Sturm sequences for twelve bosons that pair into molecules

Atoms a and molecules b are bosons with a†a + 2b†b = 12, and H = Ub†²b² + δb†b + g(b†a² + h.c.). Enclose the two lowest levels E₀ and E₁ for
  (a) U = 1, δ = 1, g = 3
  (b) U = 2, δ = 4, g = 1
  (c) U = 2, δ = 1, g = 2
  (d) U = −1, δ = −1, g = 1

Bounds are rounded outwards (lower ones down, upper ones up), and square roots are rounded up. Percentages come from the rounded numbers as printed, and are rounded up.

(a) In the states with k molecules, for k = 0 to 6, H is tridiagonal, and the squared element from k to k + 1 is cₖ = g²(k + 1)(12 − 2k)(11 − 2k). The diagonal is d = (0, 1, 4, 9, 16, 25, 36), and c = (1188, 1620, 1512, 1080, 540, 108). With √c ≤ (34.5, 40.3, 38.9, 32.9, 23.3, 10.4), Gershgorin gives E₀ ≥ −75.2. Gaussian elimination writes H − E as a sum of squares, weighted by the pivots q₀ = d₀ − E and qₖ₊₁ = dₖ₊₁ − E − cₖ/qₖ. By Sylvester's law of inertia, as many are negative as there are levels below E. They are exact fractions, shown rounded:
E | pivots (rounded) | levels below E
−62 | 62.00, 43.84, 29.05, 18.95, 20.99, 61.28, 96.24 | 0
−61 | 61.00, 42.52, 26.90, 13.80, −1.26, 516.22, 96.79 | 1
−30 | 30.00, −8.60, 222.37, 32.20, 12.46, 11.66, 56.74 | 1
−29 | 29.00, −10.97, 180.74, 29.63, 8.56, −9.12, 76.85 | 2
So −62 < E₀ < −61 and −30 < E₁ < −29. E₁ − E₀ is 32 to within 3.2%.

(b) The diagonal is d = (0, 4, 12, 24, 40, 60, 84), and c = (132, 180, 168, 120, 60, 12). With √c ≤ (11.5, 13.5, 13, 11, 7.8, 3.5), Gershgorin gives E₀ ≥ −21.
E | pivots (rounded) | levels below E
−14 | 14.00, 8.57, 5.00, 4.40, 26.73, 71.76, 97.83 | 0
−13.9 | 13.90, 8.40, 4.48, 0.41, −242.37, 74.15, 97.74 | 1
1.4 | −1.40, 96.89, 8.74, 3.38, 3.13, 39.40, 82.30 | 1
1.5 | −1.50, 90.50, 8.51, 2.76, −4.96, 70.59, 82.33 | 2
So −14 < E₀ < −13.9 and 1.4 < E₁ < 1.5. E₁ − E₀ is 15.4 to within 0.7%.

(c) The diagonal is d = (0, 1, 6, 15, 28, 45, 66), and c = (528, 720, 672, 480, 240, 48). With √c ≤ (23, 26.9, 26, 22, 15.5, 7), Gershgorin gives E₀ ≥ −48.9.
E | pivots (rounded) | levels below E
−37.9 | 37.90, 24.97, 15.06, 8.29, 8.00, 52.89, 102.99 | 0
−37.8 | 37.80, 24.83, 14.80, 7.41, 1.02, −152.90, 104.11 | 1
−12.9 | 12.90, −27.03, 45.54, 13.14, 4.38, 3.08, 63.31 | 1
−12.8 | 12.80, −27.45, 45.03, 12.88, 3.52, −10.33, 83.45 | 2
So −37.9 < E₀ < −37.8 and −12.9 < E₁ < −12.8. E₁ − E₀ is 25 to within 0.4%.

(d) The diagonal is d = (0, −1, −4, −9, −16, −25, −36), and c = (132, 180, 168, 120, 60, 12). With √c ≤ (11.5, 13.5, 13, 11, 7.8, 3.5), Gershgorin gives E₀ ≥ −39.5.
E | pivots (rounded) | levels below E
−37.4 | 37.40, 32.87, 27.92, 22.38, 16.04, 8.66, 0.01 | 0
−37.3 | 37.30, 32.76, 27.81, 22.26, 15.91, 8.53, −0.11 | 1
−31.4 | 31.40, 26.20, 20.53, 14.22, 6.96, −2.22, 0.80 | 1
−31.3 | 31.30, 26.08, 20.40, 14.06, 6.77, −2.57, −0.02 | 2
So −37.4 < E₀ < −37.3 and −31.4 < E₁ < −31.3. E₁ − E₀ is 6 to within 1.7%.